Raising a lower bound a few operators at a time: 8 electrons in 6 orbitals of triplet formaldonitrone with its C–N bond stretched to 1.85 Å

Triplet formaldonitrone (CH₃NO, SMILES C=[NH+][O-]), with its C–N bond stretched from 1.39 to 1.85 Å. Bond lengths in Å: N–O 1.29. We keep 8 electrons in 6 localized ROHF/6-31G orbitals of the triplet, and freeze the other 16. Filled in the mean field: 1 = σ(C–N), 2 = π(N–O), 3 = p(O). Half filled: 4 = p(C), 5 = π*(N–O). Empty: 6 = σ*(C–N).

Let a_p and b_p remove an up and a down electron from orbital p, and E_pq = a_p†a_q + b_p†b_q. Then H = Σ h_pq E_pq + ½ Σ (pq|rs) (E_pq E_rs − δ_qr E_ps) is defined by these rounded integrals, with h_pq = h_qp and (pq|rs) = (qp|rs) = (rs|pq). Any others are set to zero. That can drop small repulsion integrals, apart from their mean field, which we add to h. With that and the rounding, this H is only a model of the active space. Energies are in millihartree.
h11 = −3449, h22 = −3517, h33 = −3543, h44 = −2291, h55 = −3392, h66 = −2824, h12 = 12, h13 = 137, h14 = 58, h15 = 29, h16 = 411, h23 = −5, h24 = 3, h25 = 129, h26 = −17, h34 = 38, h35 = 1, h36 = 43, h45 = 1, h46 = −79, h56 = 21
(11|11) = 606, (11|22) = 454, (11|33) = 299, (11|44) = 391, (11|55) = 349, (11|66) = 558, (22|22) = 570, (22|33) = 430, (22|44) = 244, (22|55) = 491, (22|66) = 412, (33|33) = 767, (33|44) = 199, (33|55) = 623, (33|66) = 289, (44|44) = 578, (44|55) = 210, (44|66) = 455, (55|55) = 640, (55|66) = 326, (66|66) = 579
(12|12) = 34, (14|14) = 21, (15|15) = 16, (16|16) = 163, (25|25) = 144, (26|26) = 17, (35|35) = 30, (36|36) = 19, (46|46) = 29
(11|12) = −21, (11|15) = 21, (11|16) = −72, (11|25) = 93, (11|36) = 34, (11|46) = 19, (22|13) = −20, (22|14) = −16, (22|16) = −131, (22|25) = 65, (22|26) = 17, (22|46) = 20, (33|12) = 24, (33|13) = −15, (33|14) = −15, (33|15) = −30, (33|16) = −56, (33|25) = −151, (33|34) = −31, (33|36) = −76, (33|56) = −18, (44|12) = −19, (44|13) = 18, (44|14) = 20, (44|15) = 16, (44|16) = 108, (44|25) = 29, (44|34) = 16, (44|36) = 36, (44|56) = 16, (55|12) = 18, (55|13) = −15, (55|14) = −15, (55|15) = −27, (55|16) = −83, (55|25) = −108, (55|34) = −22, (55|36) = −49, (55|46) = 15, (55|56) = −18, (66|12) = −21, (66|15) = 19, (66|25) = 76, (66|36) = 38
(12|15) = 15, (12|25) = −20, (12|26) = −19, (13|16) = 22, (14|16) = 17, (14|46) = 19, (15|25) = 15, (16|25) = −44, (16|46) = −15, (23|35) = −16, (25|36) = 35

E₀ is the lowest energy of this finite-basis H for 8 electrons with total spin 1. ⟨H⟩ is linear in the moments γ_pq = ⟨E_pq⟩ and Γ(pq|rs) = ⟨E_pq E_rs⟩ − δ_qr γ_ps, the spin-free one- and two-electron reduced density matrices (RDMs). As H is real, we can take the state to be real, with γ_pq = γ_qp and Γ(pq|rs) = Γ(rs|pq) = Γ(qp|sr). Minimizing ⟨H⟩ over all values of the moments that meet a chosen set of necessary conditions is a semidefinite program, and gives a lower bound (the variational 2-RDM method, or bootstrap).

Our operators are the excitations E_pq, the triplet excitations M_pq = √6 b_p†a_q, the singlet pairs S_pq = b_q a_p + b_p a_q, the triplet pairs T_pq = √6 a_q a_p, the hole pairs S† and T†, and c_p = √2 a_p and c†. The square roots only clear fractions. Averaging a state over all directions of its spin leaves γ and Γ unchanged, so we always do so, for trial states too. Then γ and Γ determine the averages of our operators' products. Normal ordering gives
⟨E_pq†E_rs⟩ = δ_pr γ_qs + Γ(qp|rs)
⟨M_pq†M_rs⟩ = 3δ_pr γ_qs − Γ(qp|rs) − 2Γ(qs|rp)
⟨S_pq†S_rs⟩ = Γ(pr|qs) + Γ(ps|qr)
⟨T_pq†T_rs⟩ = Γ(pr|qs) − Γ(ps|qr)
⟨c_p†c_q⟩ = γ_pq
For holes, replace γ_pq by 2δ_pq − γ_pq, and add 2δ_pq w_rs + 2δ_rs w_pq − δ_ps w_rq − δ_rq w_ps to each Γ(pq|rs), where w = δ − γ.

The N-representability conditions that we impose are:
- Sum rules, two for the number of electrons and one for the total spin: Σ γ_pp = 8, Σ_r Γ(pq|rr) = 7γ_pq and Σ Γ(pq|qp) = −20.
- Box bounds: 0 ≤ γ_pp ≤ 2, 0 ≤ Γ(pp|qq) ≤ 4, and any other γ is within ±1 and Γ within ±2.
- ⟨A†A⟩ ≥ 0 for each single operator A above.
- The square O†O has ⟨O†O⟩ ≥ 0 for every real combination O of the operators in a chosen basis, so that their moment matrix ⟨A†B⟩ is positive semidefinite. It has a block for each type of operator, and the constant 1 counts as type E. Complete blocks give the P (S, T), Q (S†, T†) and G (E, M) conditions.

This H is small enough to diagonalize, so we do that first. To make a trial state, we take the main kets of the exact lowest state, and optimize and round their amplitudes. This trial state, which we don't normalize, gives an upper bound. In its kets, pq creates the singlet pair a_p†b_q† + a_q†b_p†, pp creates a_p†b_p†, and a lone p creates a_p†.
ψ = 100|11 22 33 4 5⟩ − 15|22 33 66 4 5⟩ − 7|11 36 55 2 4⟩ + 5|14 22 33 5 6⟩ + 4|11 22 36 4 5⟩ − 3|11 33 55 2 4⟩ + 3|16 33 55 2 4⟩ + 2|13 22 66 4 5⟩ − 2|22 33 44 5 6⟩ − 2|22 33 66 1 5⟩ + |11 22 46 3 5⟩ − |11 22 66 4 5⟩ − |13 55 66 2 4⟩
Its energy is U ≈ −15534.797, and its correlation energy, counted from its first ket, is 34. The orbitals hold 1.95, 1.99, 1.99, 1.00, 1.01 and 0.06 electrons. By the gap we mean U minus the lower bound, and by a gain or loss a rise or fall of the lower bound. We also solve with complete blocks beforehand, and use that bound and E₀ to judge our progress and decide when to stop.

We start from 73 operators, and add 8 by a quick search that, after each solve, takes the candidate with the highest estimated gain per operator. That gives this basis:
Block E: all but E13, E23, E24, E32, E33, E34, E35, E41, E42, E43, E45, E53, E54, E63 and E64
Block M: M11, M12, M15, M16, M21, M22, M25, M26, M51, M52, M55, M56, M61, M62, M65, M66
Block S: S11, S12, S15, S16, S22, S25, S26, S55, S56, S66
Block S†: all but S13†, S14†, S23†, S24†, S35†, S36†, S45† and S46†
Block T: T12, T15, T16, T25, T26, T56
Block T†: T12†, T15†, T16†, T25†, T26†, T56†
Block c: all but c3 and c4
Block c†: all but c3† and c4†
The bound is then −16007.

At each step we look for single operators or small groups that would rule out the current minimizer, and shortlist them, mainly by cheap estimates that use ψ. We try each candidate by solving again, and keep the one that raises the bound most per operator. Those that we show or work through are picked afterwards: the winner, and a sample that favours large gains and violations. Choices are made before rounding, and ties or very near ties are broken arbitrarily. Gains, losses and computed bounds follow from the rounded gaps, so a very small gain or loss shows as zero. Moments, matrix entries, weights and other diagnostics are each rounded from unrounded values, so they can disagree in the last digits, or show as zero when small. Numbers are computed in floating point unless they are called proved. Proved bounds are rounded outwards, and the windows between them come from the printed numbers, as do percentages. By the minimizer we mean the optimal moments, taken near their analytic centre if they aren't unique.

The dual solution is a certificate: it writes ⟨H⟩ as the bound plus nonnegative terms, such as weighted squares. A term's slack is its value in ψ, so the slacks add up to the gap and show where the bound, or ψ, falls short. In a tight certificate, an operator's square can therefore have a large weight only if the operator nearly annihilates ψ. A certificate's split into squares isn't unique, so squares that we quote in different places can come from different splits. In tables, O combines the new operators, and perhaps some already in the basis, so that its square has a negative average at the minimizer.

Step 1. The gap is 472. We try 29 candidates, and show 10.
Slack in each block or other part of the certificate, leaving out any that rounds to zero: box bounds 315, single operators 6, E 128, M 7, S 1, S† 12, T† 3.
Terms with most slack, taking at most one from each block: the square of E31 − 0.21 E25 + 0.2 E61 + 1.25 + … with weight 84 has 95; 38(2 + Γ(14|46)) has 72; 35(2 − Γ(34|55)) has 70.
The off-diagonal moments that lower the minimizer's energy most, relative to ψ, are γ13 = −0.96 (0.00 in ψ; coefficient 274 in ⟨H⟩, counting every term with this moment), Γ(11|36) = −1.92 (0.14 in ψ; coefficient 68 in ⟨H⟩) and γ16 = −0.08 (0.04 in ψ; coefficient 822 in ⟨H⟩).
add | O | ⟨O†O⟩ | in ψ | gain
E13 | E13 + 0.5 E11 | −1.7 | 1.0 | 156
E34 | E34 + 0.8 E66 − 0.7 E55 | −5.2 | 0.50 | 110
E43 | E43 + 0.8 E66 − 0.7 E55 | −5.2 | 1.5 | 111
M31 | M11 − 0.8 M31 | −7.3 | 0.05 | 129
M32 | M32 − 0.9 M12 + 0.9 M22 | −10 | 0.1 | 16
M36 | M36 + 0.8 M26 − 0.6 M56 | −6.4 | 0.04 | 68
S13† | S11† + S13† | −3.3 | 0.11 | 103
T13† | T12† + T13† | −3.7 | <0.01 | 53
T23†, T35†, T45† | T35† − 0.9 T45† − 0.4 T23† | −6.9 | 1.6 | 40
c3† | c3† − 0.9 c1† + 0.9 c2† | −2.6 | 0.06 | 112
We keep E13, which moves an electron from p(O) to σ(C–N). Since E13 puts an electron into the nearly full σ(C–N), it nearly annihilates ψ, and its square averages to only 0.053 there. The new certificate has E13 in the square of E11 + 0.9 E44 + 0.53 E13 + 0.29 E16 − 3.85 + …, with weight 147, and its cross terms with E13 supply 45 of the coefficient 86 of γ36 in ⟨H⟩.

Step 2. The gap is 316. We try 30 candidates, and show 13.
Slack by part: box bounds 268, E 38, M 2, S† 7, T† 1.
Terms with most slack: 38(2 + Γ(14|46)) has 72; 35(2 − Γ(34|55)) has 70.
(a) The minimizer has Γ(34|55) = 2 (0.00 in ψ; coefficient −44 in ⟨H⟩), Γ(22|34) = −2 (0.00 in ψ; coefficient 0 in ⟨H⟩), γ22 = 1.96, γ33 = 1.81, γ55 = 1.03, Γ(22|22) = 1.92, Γ(22|55) = 1.99, Γ(34|43) = −0.94 and Γ(55|55) = 0.09. For O = E43 − E55 + 0.6 E22,
⟨O†O⟩ = [γ33 + Γ(34|43)] + [γ55 + Γ(55|55)] + 0.36[γ22 + Γ(22|22)] − 2Γ(34|55) + 1.2Γ(22|34) − 1.2Γ(22|55) = 0.87 + 1.12 + 1.40 − 4.00 − 2.40 − 2.39 = −5.40, against 1.1 in ψ.
Adding E43 would constrain Γ(34|55), Γ(22|34), Γ(34|66) and Γ(11|34), whose box-bound terms have slack 70 + 18 + 18 + 18 = 124. It gains 114.
(b) The minimizer has Γ(45|66) = −1.17 (0.00 in ψ; coefficient 0 in ⟨H⟩), Γ(44|66) = 0.20, Γ(46|64) = −0.20, Γ(46|65) = 0.02, Γ(55|66) = 0.39 and Γ(56|65) = −0.23. For O = S46 + 0.9 S56,
⟨O†O⟩ = [Γ(44|66) + Γ(46|64)] + 0.81[Γ(55|66) + Γ(56|65)] + 1.8[Γ(45|66) + Γ(46|65)] = 0.00 + 0.13 − 2.07 = −1.94, against 0.06 in ψ.
Adding S46 gains 1.
(c) The minimizer has γ44 = 1.01. For O = E34 − 0.8 E55 + 0.6 E22,
⟨O†O⟩ = [γ44 + Γ(34|43)] + 0.64[γ55 + Γ(55|55)] + 0.36[γ22 + Γ(22|22)] − 1.6Γ(34|55) + 1.2Γ(22|34) − 0.96Γ(22|55) = 0.07 + 0.72 + 1.40 − 3.20 − 2.40 − 1.91 = −5.32, against 0.18 in ψ.
Adding E34 would constrain Γ(34|55), Γ(22|34), Γ(34|66) and Γ(11|34), whose box-bound terms have slack 70 + 18 + 18 + 18 = 124. It gains 121.
Gains from other candidates: E24 → 6; E41 → 102; E42 → 0; E54 → 2; E63 → 12; M14 → 1; M33 → 64; S23† and S35† → 63; T14, T36 and T46 → 27; T36† → 10.
We keep E34, which moves an electron from p(C) to p(O). Since E34 puts an electron into the nearly full p(O), it nearly annihilates ψ, and its square averages to only 0.0077 there. The new certificate has E34 in the square of E55 − 0.81 E34 − 0.41 E44 + 0.73 + …, with weight 20, and its cross terms with E34 supply −33 of the coefficient −44 of Γ(34|55) in ⟨H⟩.

Step 3. The gap is 194.7. We try 30 candidates, and show 13.
Slack by part: box bounds 143, single operators 1, E 41, M 2, S† 7, T† 1.
Terms with most slack: 38(2 + Γ(14|46)) has 72; 32(2 − Γ(23|35)) has 63; the square of E44 + 0.86 E11 + 0.77 E66 − 3.47 + … with weight 157 has 15.
(a) The minimizer has γ24 = −1 (0.00 in ψ; coefficient 6 in ⟨H⟩), γ22 = 1.93 and γ44 = 1.00. For O = c2† − 0.6 c4†,
⟨O†O⟩ = [2 − γ22] + 0.36[2 − γ44] + 1.2γ24 = 0.07 + 0.36 − 1.20 = −0.77, against 0.37 in ψ.
Adding c4† would constrain γ24 and γ45, whose box-bound terms have slack 6 + 2 = 8. It gains 4.7.
(b) The minimizer has Γ(14|46) = −2 (−0.10 in ψ; coefficient 38 in ⟨H⟩), γ11 = 1.90, γ16 = −0.06, γ66 = 0.36, Γ(14|41) = −0.89 and Γ(46|64) = −0.28. For O = E46 + 0.8 E41,
⟨O†O⟩ = [γ66 + Γ(46|64)] + 0.64[γ11 + Γ(14|41)] + 1.6[γ16 + Γ(14|46)] = 0.08 + 0.65 − 3.30 = −2.57, against 0.56 in ψ.
Adding E41 would constrain Γ(14|46), whose box-bound term has slack 72. It gains 80.6.
Gains from other candidates: E45 → 1.4; E63 → 13.1; E64 → 78.5; M33 → 63.4; M44 → 65.7; M46 → 0.0; S44 → 3.5; S46 → 0.5; S23† and S35† → 63.5; T14† → 1.6; T36† → 10.5.
We keep E41, which moves an electron from σ(C–N) to p(C).

Step 4. The gap is 114.1. We try 29 candidates.
Slack by part: box bounds 63, E 42, M 1, S† 7, T† 1.
Off the diagonal, the energy is lowered most by Γ(23|35) = 2 (0.03 in ψ; coefficient −32 in ⟨H⟩), γ13 = −0.15 (0.00 in ψ; coefficient 274 in ⟨H⟩) and Γ(11|25) = −0.26 (−0.07 in ψ; coefficient 186 in ⟨H⟩).
As a check, we then solve for each operator not yet in block E, with these gains: E23 → 0.0; E24 → 0.2; E32 → 0.0; E33 → 0.0; E35 → 0.0; E42 → 0.0; E43 → 0.7; E45 → 0.9; E53 → 0.0; E54 → 1.3; E63 → 12.8; E64 → 11.0.
And for each not yet in block M: M13 → 1.3; M14 → 0.7; M23 → 0.0; M24 → 0.0; M31 → 5.5; M32 → 0.0; M33 → 64.8; M34 → 0.0; M35 → 0.0; M36 → 3.7; M41 → 0.0; M42 → 0.0; M43 → 0.0; M44 → 1.4; M45 → 0.0; M46 → 0.8; M53 → 0.0; M54 → 0.0; M63 → 0.0; M64 → 3.6.
And for each not yet in block S: S13 → 0.0; S14 → 2.7; S23 → 0.0; S24 → 0.0; S33 → 0.1; S34 → 0.1; S35 → 0.0; S36 → 1.5; S44 → 2.7; S45 → 0.0; S46 → 0.2.
The best of these is also the best of our candidates. We keep M33, which flips the spin in p(O). The new certificate has M33 in the square of M16 − 0.76 M33 − 0.46 M66 − 0.45 M25 − 0.08 M52 + …, with weight 20, and its cross terms with M33 supply all of the coefficient −32 of Γ(23|35) in ⟨H⟩.

Step 5. The gap is 49.3. We try 25 candidates, and show 10.
Terms with most slack: the square of E66 + 0.93 E44 + 0.82 E11 − 3.28 + … with weight 58 has 14; the square of S44† + 0.65 S11† + 0.46 S33† + 0.44 S16† + … with weight 22 has 6.
(a) The minimizer has γ45 = −0.75 (0.00 in ψ; coefficient 2 in ⟨H⟩) and Γ(16|46) = 0.44 (0.02 in ψ; coefficient −30 in ⟨H⟩). For A = E16, B = E64, C = E14 and D = E65,
⟨A†A⟩ = γ66 + Γ(16|61) = 0.08
⟨A†B⟩ = Γ(16|46) = 0.44, ⟨B†B⟩ = γ44 + Γ(46|64) = 0.95
⟨A†C⟩ = γ46 + Γ(14|61) = 0.01, ⟨B†C⟩ = Γ(14|46) = −0.37, ⟨C†C⟩ = γ44 + Γ(14|41) = 0.02
⟨A†D⟩ = Γ(16|56) = 0.03, ⟨B†D⟩ = γ45 + Γ(46|65) = −0.75, ⟨C†D⟩ = Γ(14|56) = 0.03, ⟨D†D⟩ = γ55 + Γ(56|65) = 0.73
So O = A − B − 0.9C − 0.7D has ⟨O†O⟩ = −1.2, against 1.3 in ψ.
Adding E64 gains 12.3.
(b) The minimizer has γ45 = −0.75 (0.00 in ψ; coefficient 2 in ⟨H⟩), Γ(14|51) = 0.77 (0.00 in ψ; coefficient 0 in ⟨H⟩), γ44 = 0.99, γ55 = 1.01, Γ(11|44) = 1.92, Γ(11|45) = −0.88, Γ(11|55) = 1.90, Γ(14|41) = −0.97 and Γ(15|51) = −0.95. For O = M14 + M15,
⟨O†O⟩ = [3γ44 − 2Γ(11|44) − Γ(14|41)] + [3γ55 − 2Γ(11|55) − Γ(15|51)] + 2[3γ45 − 2Γ(11|45) − Γ(14|51)] = 0.10 + 0.18 − 2.52 = −2.24, against 0.15 in ψ.
Adding M14 gains 0.3. The new minimizer satisfies this square mainly by moving Γ(11|45) from −0.88 to −1.54.
(c) The minimizer has Γ(45|55) = −0.88 (0.00 in ψ; coefficient 0 in ⟨H⟩), Γ(44|55) = 0.97, Γ(45|54) = −0.97 and Γ(55|55) = 0.09. For O = S45 + 0.9 S55,
⟨O†O⟩ = [Γ(44|55) + Γ(45|54)] + 1.62Γ(55|55) + 3.6Γ(45|55) = 0.00 + 0.15 − 3.17 = −3.02, against 0.05 in ψ.
Adding S45 gains 0.0. The new minimizer satisfies this square mainly by moving Γ(45|55) from −0.88 to 0.00.
Gains from other candidates: E35 → 0.0; E54 → 1.2; E63 → 10.1; M44 → 3.0; M46 → 2.1; S44 → 4.2; T36† → 6.3.
We keep E64, which moves an electron from p(C) to σ*(C–N). The new certificate has E64 in the square of E16 − 0.94 E46 − 0.47 E64 + 3.06 + …, with weight 24, and its cross terms with E64 supply −22 of the coefficient −30 of Γ(16|46) in ⟨H⟩.

Step 6. The gap is 37.0. We try 28 candidates, and show 12.
Slack by part: single operators 0.3, E 29.4, M 3.7, S 0.3, S† 2.4, T† 0.9.
(a) The minimizer has γ66 = 0.30 (0.06 in ψ) and γ13 = −0.12 (0.00 in ψ; coefficient 274 in ⟨H⟩). For A = T16† and B = T36†,
⟨A†A⟩ = 6 − 3γ11 − 3γ66 + Γ(11|66) − Γ(16|61) = 0.01
⟨A†B⟩ = −3γ13 + Γ(13|66) − Γ(16|63) = 0.42, ⟨B†B⟩ = 6 − 3γ33 − 3γ66 + Γ(33|66) − Γ(36|63) = 0.06
So O = A − 0.9B has ⟨O†O⟩ = −0.70, against 0.006 in ψ.
Adding T36† gains 6.2.
(b) The minimizer has Γ(25|36) = −0.37 (−0.13 in ψ; coefficient 70 in ⟨H⟩) and Γ(22|25) = −0.20 (−0.03 in ψ; coefficient 130 in ⟨H⟩). For A = E25, B = E63 and C = E22,
⟨A†A⟩ = γ55 + Γ(25|52) = 0.087
⟨A†B⟩ = Γ(25|36) = −0.37, ⟨B†B⟩ = γ33 + Γ(36|63) = 1.83
⟨A†C⟩ = γ25 + Γ(22|25) = −0.38, ⟨B†C⟩ = Γ(22|36) = −0.35, ⟨C†C⟩ = γ22 + Γ(22|22) = 3.80
So O = A + 0.2B + 0.1C has ⟨O†O⟩ = −0.040, against 0.069 in ψ.
Adding E63 gains 9.7.
Gains from other candidates: E35 → 0.0; E45 → 0.8; E54 → 0.4; M13 → 6.3; M45 → 0.0; S36 → 0.9; S44 → 0.6; S45 → 0.3; c3† → 0.1; c3† and c4† → 0.2.
We keep E63, which moves an electron from p(O) to σ*(C–N). The new certificate has E63 in the square of E25 + 0.86 E66 + 0.77 E11 + 0.1 E63 − 3.42 + …, with weight 168, and its cross terms with E63 supply 26 of the coefficient 68 of Γ(11|36) in ⟨H⟩.

Step 7. The gap is 27.26. We try 28 candidates, and show 9.
Terms with most slack: the square of E11 + 0.8 E66 + 0.68 E44 − 4.26 + … with weight 242 has 7; the square of M16 − 0.8 M33 − 0.48 M25 − 0.44 M66 + … with weight 17 has 1.6.
(a) The minimizer has Γ(46|46) = −0.081 (0.00 in ψ; coefficient 29 in ⟨H⟩), Γ(11|11) = 1.90, Γ(14|14) = 0.01, Γ(16|16) = −0.33, Γ(44|44) = 0.06 and Γ(66|66) = 0.066. For O = S66 + 0.7 S44 + 0.2 S11,
⟨O†O⟩ = 2Γ(66|66) + 0.98Γ(44|44) + 0.08Γ(11|11) + 2.8Γ(46|46) + 0.8Γ(16|16) + 0.56Γ(14|14) = 0.132 + 0.059 + 0.152 − 0.227 − 0.264 + 0.006 = −0.142, against 0.018 in ψ.
Adding S44 gains 0.75.
(b) The minimizer has Γ(45|55) = −0.62 (0.00 in ψ; coefficient 0 in ⟨H⟩), Γ(44|55) = 1.06, Γ(45|54) = −0.99 and Γ(55|55) = 0.14. For O = S45 + 0.9 S55,
⟨O†O⟩ = [Γ(44|55) + Γ(45|54)] + 1.62Γ(55|55) + 3.6Γ(45|55) = 0.07 + 0.23 − 2.23 = −1.93, against 0.05 in ψ.
Adding S45 gains 0.36.
(c) The minimizer has Γ(45|66) = −0.62 (0.00 in ψ; coefficient 0 in ⟨H⟩), γ66 = 0.21, Γ(44|66) = 0.18, Γ(46|64) = −0.13, Γ(46|65) = −0.03, Γ(55|66) = 0.26 and Γ(56|65) = −0.16. For O = M56 − 0.9 M46,
⟨O†O⟩ = [3γ66 − 2Γ(55|66) − Γ(56|65)] + 0.81[3γ66 − 2Γ(44|66) − Γ(46|64)] + 1.8[2Γ(45|66) + Γ(46|65)] = 0.27 + 0.32 − 2.29 = −1.70, against 0.16 in ψ.
Adding M46 gains 0.79.
Gains from other candidates: E43 → 1.08; M31 → 3.01; S14 → 0.07; S13† → 1.48; T14† → 0.01; T36† → 4.29.
We keep T36†, which puts a triplet pair into p(O) and σ*(C–N). The new certificate has T36† in the square of T16† − 0.51 T36†, with weight 39, and its cross terms with T36† supply 119 of the coefficient 274 of γ13 in ⟨H⟩.

Step 8. The gap is 22.97. We try 27 candidates.
As a check, we then solve for each operator not yet in block E, with these gains: E23 → 0.51; E24 → 0.23; E32 → 0.40; E33 → 0.00; E35 → 0.00; E42 → 0.00; E43 → 1.06; E45 → 0.50; E53 → 0.00; E54 → 0.62.
And for each not yet in block M: M13 → 0.88; M14 → 0.27; M23 → 0.00; M24 → 0.00; M31 → 0.04; M32 → 0.00; M34 → 0.38; M35 → 0.00; M36 → 2.69; M41 → 0.00; M42 → 0.00; M43 → 0.00; M44 → 0.27; M45 → 0.00; M46 → 0.45; M53 → 0.00; M54 → 0.00; M63 → 0.07; M64 → 0.06.
And for each not yet in block S: S13 → 0.00; S14 → 0.03; S23 → 0.00; S24 → 0.00; S33 → 0.10; S34 → 0.02; S35 → 0.00; S36 → 0.07; S44 → 0.89; S45 → 0.25; S46 → 0.26.
The best of these is also the best of our candidates. We keep M36, which moves an electron from σ*(C–N) to p(O) and flips its spin. The new certificate has M36 in the square of M36 − 0.52 M16 + 0.31 M33 − 0.18 M11 + …, with weight 17, and its cross terms with M36 supply −31 of the coefficient −152 of Γ(33|36) in ⟨H⟩.

Step 9. The gap is 20.28. We try 26 candidates, and show 10.
(a) The minimizer has Γ(46|46) = −0.089 (0.00 in ψ; coefficient 29 in ⟨H⟩), Γ(44|44) = 0.043 and Γ(66|66) = 0.06. For O = S44 + 0.9 S66,
⟨O†O⟩ = 2Γ(44|44) + 1.62Γ(66|66) + 3.6Γ(46|46) = 0.086 + 0.097 − 0.320 = −0.137, against 0.076 in ψ.
Adding S44 gains 0.99.
(b) The minimizer has Γ(45|55) = −0.60 (0.00 in ψ; coefficient 0 in ⟨H⟩), Γ(44|55) = 1.04, Γ(45|54) = −0.99 and Γ(55|55) = 0.11. For O = S45 + 0.9 S55,
⟨O†O⟩ = [Γ(44|55) + Γ(45|54)] + 1.62Γ(55|55) + 3.6Γ(45|55) = 0.05 + 0.18 − 2.16 = −1.93, against 0.05 in ψ.
Adding S45 gains 0.32.
(c) The minimizer has Γ(45|66) = −0.60 (0.00 in ψ; coefficient 0 in ⟨H⟩), Γ(44|66) = 0.15, Γ(46|64) = −0.10, Γ(46|65) = −0.03, Γ(55|66) = 0.21 and Γ(56|65) = −0.13. For O = S46 + S56,
⟨O†O⟩ = [Γ(44|66) + Γ(46|64)] + [Γ(55|66) + Γ(56|65)] + 2[Γ(45|66) + Γ(46|65)] = 0.05 + 0.08 − 1.26 = −1.13, against 0.07 in ψ.
Adding S46 gains 0.19.
Gains from other candidates: E43 → 0.94; M14 → 0.42; M46 → 0.50; M54 → 0.00; M63 → 0.28; S14† → 0.41; T24† → 0.00.
We keep S44, which takes a singlet pair from p(C). The new certificate has S44 in the square of S66 + 0.36 S44 + 0.31 S16 + 0.16 S11 + …, with weight 16, and its cross terms with S44 supply 23 of the coefficient 29 of Γ(46|46) in ⟨H⟩.

Step 10. The gap is 19.29. We try 26 candidates, and show 9.
Slack by part: single operators 0.4, E 14.1, M 1.9, S 0.2, S† 1.9, T† 0.8.
Terms with most slack: the square of E66 + 0.96 E44 + 0.88 E11 − 3.84 + … with weight 153 has 3.5; the square of M16 − 0.98 M33 − 0.76 M25 + 0.69 M22 + … with weight 8.0 has 1.1.
add | O | ⟨O†O⟩ | in ψ | gain
E43 | E46 − 0.9 E25 − 0.8 E44 + 0.7 E55 − 0.5 E66 − 0.3 E43 | −0.060 | 0.14 | 0.89
M44, M45, M54 | M33 + 0.9 M66 − 0.7 M54 − 0.5 M45 + 0.4 M44 | −1.9 | 2.0 | 0.60
M46 | M46 − M56 | −1.9 | 0.18 | 0.42
M63 | M16 + 0.3 M11 − 0.2 M21 − 0.2 M56 − 0.17 M61 − 0.05 M63 | −0.0056 | 0.027 | 0.27
S13 | S66 + 0.3 S44 + 0.2 S16 + 0.16 S11 + 0.1 S13 + 0.03 S22 | −0.0038 | 0.016 | 0.00
S33 | S66 + 0.3 S16 + 0.3 S44 + 0.16 S11 + 0.05 S33 + 0.03 S22 | −0.0023 | 0.016 | 0.11
S45 | S44 + S45 | −2.2 | 0.02 | 0.06
T14† | T14† − T15† | −0.62 | 0.14 | 0.03
T24† | T25† − 0.9 T24† | −1.5 | 0.02 | 0.00
We keep E43, which moves an electron from p(O) to p(C).

Step 11. The gap is 18.40. We try 25 candidates, and show 4.
Gains from some candidates: M44 → 0.44; M46 → 0.37; S45† → 0.04; T24† → 0.00.
A larger group can help where its members can't. So when progress is slow, we may also add many of a block's operators at once, and repeatedly drop those that the certificate needs least. Of the groups along the way that are small enough for one step (never over 14) and keep over 15% of the gain that the pruning starts with, we take the one that gains most per operator. Blocks that are hardly violated or lack fewer than four operators are left out. A dash means that the operators added gain too little to be worth pruning, or that pruning left no such group.
block | lowest eigenvalue if complete | missing operators | gain from all | group left by pruning | its gain | per operator
E | −1.4 | 9 | 1.65 | E23, E24, E32, E33, E35, E45, E53, E54 | 1.61 | 0.20
M | −1.2 | 18 | 2.86 | M34, M44 | 0.68 | 0.34
S | −1.6 | 10 | 1.14 | S14, S46 | 0.78 | 0.39
S† | −0.49 | 8 | 3.51 | S23†, S35† | 2.61 | 1.31
T | −0.38 | 9 | 0.00 | – | – | –
T† | −0.92 | 8 | 0.96 | – | – | –
We keep S23† and S35†.

Step 12. The gap is 15.79. We try 24 candidates, and show 7.
add | O | ⟨O†O⟩ | in ψ | gain
E45 | E45 + 0.6 E44 | −0.94 | 0.38 | 0.35
M46 | M46 − M56 | −2.1 | 0.18 | 0.31
M63 | M36 − 0.2 M25 − 0.1 M21 − 0.05 M63 + 0.04 M52 − 0.04 M61 | −0.0034 | 0.019 | 0.21
S45 | S44 + S45 | −2.3 | 0.02 | 0.04
S46 | S46 + S56 | −1.1 | 0.07 | 0.25
S14† | S15† − 0.9 S14† | −0.76 | 0.051 | 0.24
T23† | T12† + T23† | −0.12 | 0.029 | 1.72
We keep T23†, which puts a triplet pair into π(N–O) and p(O).

Step 13. The gap is 14.07. We try 25 candidates, and show 10.
add | O | ⟨O†O⟩ | in ψ | gain
E24 | E24 + E25 | −0.90 | 0.012 | 0.12
M24 | M24 + 0.9 M25 | −0.36 | 0.054 | 0.00
M44 | M16 − 0.16 M61 − 0.1 M44 | −0.026 | 0.016 | 0.65
M46 | M46 − M56 | −2.0 | 0.18 | 0.50
M54 | M66 + 0.9 M33 − 0.4 M54 | −0.41 | 0.34 | 0.00
M63 | M16 + 0.2 M11 − 0.2 M56 − 0.17 M61 − 0.1 M21 − 0.04 M63 | −0.0018 | 0.021 | 0.11
S33 | S66 + 0.4 S16 + 0.4 S44 + 0.16 S11 + 0.05 S33 + 0.04 S22 | −0.0019 | 0.019 | 0.10
S45 | S44 + S45 | −2.1 | 0.02 | 0.05
S45† | S44† + S45† | −0.34 | 0.004 | 0.03
T35† | T23† + T35† | −0.055 | 0.0047 | 1.37
We keep T35†, which puts a triplet pair into p(O) and π*(N–O).

Step 14. The gap is 12.70. We try 24 candidates, and show 11.
Slack by part: single operators 0.1, E 9.2, M 0.7, S 0.2, S† 1.6, T† 0.9.
Terms with most slack: the square of E46 + 0.43 E11 + 0.36 E22 − 2.13 + … with weight 46 has 2.8; the square of S22† + S33† + 0.62 S55† + 0.56 S11† + … with weight 31 has 0.7.
(a) The minimizer has Γ(11|66) = 0.053 (0.033 in ψ) and Γ(16|16) = −0.33 (−0.29 in ψ; coefficient 163 in ⟨H⟩). For A = M16, B = M61, C = M56 and D = M63,
⟨A†A⟩ = 3γ66 − 2Γ(11|66) − Γ(16|61) = 0.1743
⟨A†B⟩ = −3Γ(16|16) = 0.9769, ⟨B†B⟩ = 3γ11 − 2Γ(11|66) − Γ(16|61) = 5.704
⟨A†C⟩ = −2Γ(15|66) − Γ(16|65) = 0.019, ⟨B†C⟩ = −3Γ(16|56) = 0.037, ⟨C†C⟩ = 3γ66 − 2Γ(55|66) − Γ(56|65) = 0.09
⟨A†D⟩ = −3Γ(16|36) = 0.219, ⟨B†D⟩ = 3γ13 − 2Γ(13|66) − Γ(16|63) = 0.01, ⟨C†D⟩ = −3Γ(36|56) = 0.02, ⟨D†D⟩ = 3γ33 − 2Γ(33|66) − Γ(36|63) = 5.67
So O = A − 0.17B − 0.1C − 0.04D has ⟨O†O⟩ = −0.0028, against 0.017 in ψ.
Adding M63 gains 0.10.
(b) The minimizer has Γ(11|66) = 0.053 (0.033 in ψ) and Γ(14|46) = −0.22 (−0.10 in ψ; coefficient 38 in ⟨H⟩). For A = M16, B = M61 and C = M44,
⟨A†A⟩ = 3γ66 − 2Γ(11|66) − Γ(16|61) = 0.174
⟨A†B⟩ = −3Γ(16|16) = 0.98, ⟨B†B⟩ = 3γ11 − 2Γ(11|66) − Γ(16|61) = 5.70
⟨A†C⟩ = −2Γ(14|46) − Γ(16|44) = 0.42, ⟨B†C⟩ = −2Γ(14|46) − Γ(16|44) = 0.42, ⟨C†C⟩ = 3γ44 − 3Γ(44|44) = 2.96
So O = A − 0.16B − 0.1C has ⟨O†O⟩ = −0.035, against 0.016 in ψ.
Adding M44 gains 0.93.
Gains from other candidates: E45 → 0.37; M14 → 0.41; M46 → 0.55; S14 → 0.05; S45 → 0.04; S14† → 0.43; S45† → 0.02; T46 → 0.00; T24† → 0.00.
We keep M44, which flips the spin in p(C). The new certificate has M44 in the square of M16 − 0.16 M61 − 0.13 M36 − 0.1 M44 + …, with weight 35, and its cross terms with M44 supply 11 of the coefficient 38 of Γ(14|46) in ⟨H⟩.

Step 15. The gap is 11.77. We try 24 candidates, and show 7.
add | O | ⟨O†O⟩ | in ψ | gain
E45 | E45 + 0.6 E44 | −1.0 | 0.38 | 0.55
E54 | E54 + 0.6 E55 | −1.0 | 0.38 | 0.54
M24 | M24 + M25 | −0.55 | 0.061 | 0.00
M45 | M22 + M66 − 0.9 M45 + 0.5 M55 | −1.6 | 2.5 | 0.00
M46 | M46 − M56 | −2.3 | 0.18 | 0.40
M54 | M22 + M66 − 0.9 M54 + 0.5 M44 | −1.5 | 2.5 | 0.00
S45 | S44 + S45 | −2.4 | 0.02 | 0.02
We keep E45, which moves an electron from π*(N–O) to p(C).

Step 16. The gap is 11.22. We try 24 candidates, and show 10.
add | O | ⟨O†O⟩ | in ψ | gain
E24 | E24 + 0.9 E25 | −0.20 | 0.010 | 0.08
E54 | E54 + 0.7 E55 − 0.6 E44 | −0.32 | 0.021 | 0.26
M46 | M26 − 0.8 M46 | −0.20 | 0.080 | 0.46
M53 | M26 − 0.2 M22 − 0.1 M53 + 0.04 M51 − 0.03 M62 | −0.0045 | 0.011 | 0.03
M63 | M16 − 0.16 M61 − 0.1 M44 − 0.1 M56 − 0.04 M63 + 0.02 M55 | −0.0036 | 0.016 | 0.11
S14 | S66 + 0.4 S44 + 0.3 S16 − 0.2 S55 + 0.16 S11 − 0.1 S14 | −0.0084 | 0.011 | 0.04
S45 | S45 + 0.9 S55 | −0.34 | 0.054 | 0.21
S14† | S12† − 0.7 S14† | −0.066 | 0.017 | 0.44
S24† | S24† + S25† | −0.25 | 0 | 0.02
S45† | S44† − S45† | −0.50 | 0.004 | 0.31
We keep M46, which moves an electron from σ*(C–N) to p(C) and flips its spin.

Steps 17 to 19, showing only what we keep:
step | gap | add | O | ⟨O†O⟩ | in ψ | gain
17 | 10.76 | S46† | S44† + 0.6 S34† − 0.5 S26† + 0.2 S46† | −0.020 | 0.032 | 0.32
18 | 10.44 | S14† | S14† − 0.8 S12† − 0.8 S33† + 0.2 S46† | −0.10 | 0.033 | 0.65
19 | 9.79 | T13† | T35† + 0.7 T13† + 0.5 T23† | −0.023 | 0.0012 | 0.29

With 20 operators added, the bound is −15544.30 and the gap is 9.50. We stop here to keep the program small.

Gains from completing one block: E → 0.65; M → 0.99; S → 0.59; S† → 1.35; T → 0.00; T† → 0.09.
Completing every block, which gives all of P, Q and G, would leave a gap of 5.92. Adding the T1 and T2 conditions as well, ⟨O†O + OO†⟩ ≥ 0 for every cubic O, would leave 1.256.

A cheaper search takes the candidate with the highest score per operator at each step, without trying the others. Let −v be the lowest eigenvalue that the candidate's block would have at the minimizer, and s the average in ψ of that eigenvector's square. To offset the factors √6, we divide the violations in blocks M, T and T† by 3 before comparing them. From the same start, each score picks up to 13 operators, and stops sooner if it finds no candidate that fits. These are its picks, and the gap after each:
By the violation v: E43 → 361; S13 → 302; E23 → 292.5; E53 → 234.8; S45 → 234.7; S44 → 233.3; S24 → 233.3; S24† → 227.1; E64 → 153.2; S45† → 151.6; M31 → 75.2; S46† → 69.2; S36† → 58.9.
By the relative violation v/(v + s): T23† → 472; T13† → 419; T24† → 419; T34† → 419; T35† → 398; S24† → 398; S23† → 372; S35† → 315; S45† → 286.9; M36 → 274.5; S13† → 198.8; M46 → 196.3; E34 → 109.2.
By their product v²/(v + s): E34 → 362; S13† → 250.9; S45 → 250.9; S44 → 249.9; S45† → 243.7; S35 → 243.6; S35† → 226.3; S23† → 163.5; E41 → 84.6; E32 → 71.6; S36 → 61.6; M31 → 42.4; E35 → 38.1.
The search above, which also added many operators at once and pruned them, left 14.07 after 13 operators.

The sum-of-squares certificate for the conditions that we chose, rounded to rational numbers and verified in exact arithmetic, proves E₀ ≥ −15544.30. These are some of its main squares:
weight | operator | slack
288 | E16 + 0.47 E44 + 0.17 E61 − 0.17 E25 + … | 1.1
231 | E66 + 0.94 E44 + 0.93 E11 − 4.38 + … | 0.9
104 | T23† + 0.45 T35† + 0.12 T12† − 0.1 T26† + … | 0.1
56 | E25 − 0.27 E36 − 0.17 E34 + 0.5 + … | 0.2
40 | M16 − 0.3 M66 − 0.16 M36 − 0.15 M61 + … | 0.6
11 | S66 + 0.5 S16 + 0.49 S44 − 0.21 S55 + … | 0.1
To see why E16 and E61 go together, note that E16|22 33 66 4 5⟩ = E61|11 22 33 4 5⟩. These kets have amplitudes −15 and 100 in ψ, so they cancel in E16 + 0.15 E61. Its square averages to 0.0080 in ψ, against 0.051 for E16 alone.
The sum E11 + E66 counts the electrons in σ(C–N) and σ*(C–N) together, and that number fluctuates much less than its parts: its variance is 0.014 in ψ, against 0.11 for E66 alone.
Note that M16|22 33 66 4 5⟩ = −M61|11 22 33 4 5⟩. These kets have amplitudes −15 and 100 in ψ, so they cancel in M16 − 0.15 M61. Its square averages to 0.013 in ψ, against 0.14 for M16 alone.

With the trial state, we have proved −15544.30 ≤ E₀ ≤ −15534.79, a window of 9.51, or 28% of ψ's correlation energy. Our earlier diagonalization gave E₀ ≈ −15535.58, so the lower bound is off by 8.72 and the upper by 0.79.